A one-dimensional cluster A₂B with contact forces

The real line holds two bosons A of mass 5 and one particle B of mass 2. H = Σpᵢ²/2mᵢ + Σgᵢⱼδ(xᵢ − xⱼ) over three pairs (ħ = 1), where g(AA) = 0 and g(AB) = −1. Is A₂B stable, and where is the bottom E of its spectrum?

Decimal bounds, including those on the margin of stability, are rounded outwards (lower ones down, upper ones up). Percentages come from the printed bounds.

A pair of reduced mass μ has the cusp exp(−κ|x|), with κ = −μg: κ(AA) = 0 × 5/2 = 0 and κ(AB) = 1 × 10/7 = 10/7. So AB is bound at −½ × 10/7 × 1 = −5/7.

Hall–Post: the internal kinetic energy is the sum of the pairs' relative ones with weights (mᵢ + mⱼ)/12, and each weight divides that pair's energy. That gives E ≥ −2 × (5/7)/(7/12) = −120/49 ≥ −2.4490.

Barta: E is at least the least Hψ/ψ of any positive ψ. The product ψ of the three cusps cancels every δ, and decays in each gap at the rate a = Σκ of the pairs spanning it. With vᵢ = −∂ᵢ ln ψ/mᵢ, the two orderings up to reflection have
ordering | a | v | Hψ/ψ = −Σ½mv² | probability
AAB | 10/7, 20/7 | −2/7, −2/7, 10/7 | −10/49 − 10/49 − 100/49 = −120/49 | 1/2
ABA | 10/7, 10/7 | −2/7, 0, 2/7 | −10/49 − 10/49 = −20/49 | 1/2
The least value, in AAB, proves E ≥ −120/49 ≥ −2.4490. The probabilities go as 1/Πa, halved for ABA with no separate mirror image, and averaging gives E ≤ −10/7 ≤ −1.4285.

The v need not be a gradient. Squaring ∂ᵢ + mᵢvᵢ proves E ≥ −max Σ½mv² whenever the separation speeds of two neighbours, before and after their exchange, add up to at least −2g: 0 for AA and 2 for AB. The optimum rounds to this, with v reversed and negated in mirror images.
ordering | v | Σ½mv²
AAB | −0.24, −0.24, 1.18 | 1.6804
ABA | −0.58, 0, 0.58 | 1.682
In AAB, for instance, AA has 2 × 0 = 0 and AB has 1.42 + 0.58 = 2 with ABA. Hence E ≥ −1.682.

For an upper bound, let the rate in a gap depend freely on the two groups that it separates: a = 1.9 for A–AB and 2.6 for B–A₂.
ordering | probability, rounded to sum to 1 | v | Σ½mv² | contacts Σga
AAB | 0.5937 | −0.38, −0.14, 1.3 | 2.100 | −2.6
ABA | 0.4063 | −0.38, 0, 0.38 | 0.7220 | −1.9 − 1.9 = −3.8
The unrounded entries give E ≤ −1.5473, and sums of 3, 8 and 24 such functions, with identical particles told apart and then symmetrized, give −1.5756, −1.5841 and −1.5851 (0.73 s).

Against E ≤ −1.5851, relative gaps are 55% for Hall–Post, 55% for Barta and 6.0% for the unrounded v, whose bound is −1.6809 (6 ms). Uncertified, the optimum's multipliers (and the trial state) give probability 0.710 (0.635) to AAB and 0.290 (0.365) to ABA, while ⟨δ⟩ is 0.84 (1.09) for AA and 1.68 (1.58) for AB.

Thresholds are −5/7 for A + AB and 0 for B + A₂. So A₂B is stable, by at least 0.8708 and at most 0.9667, against A + AB.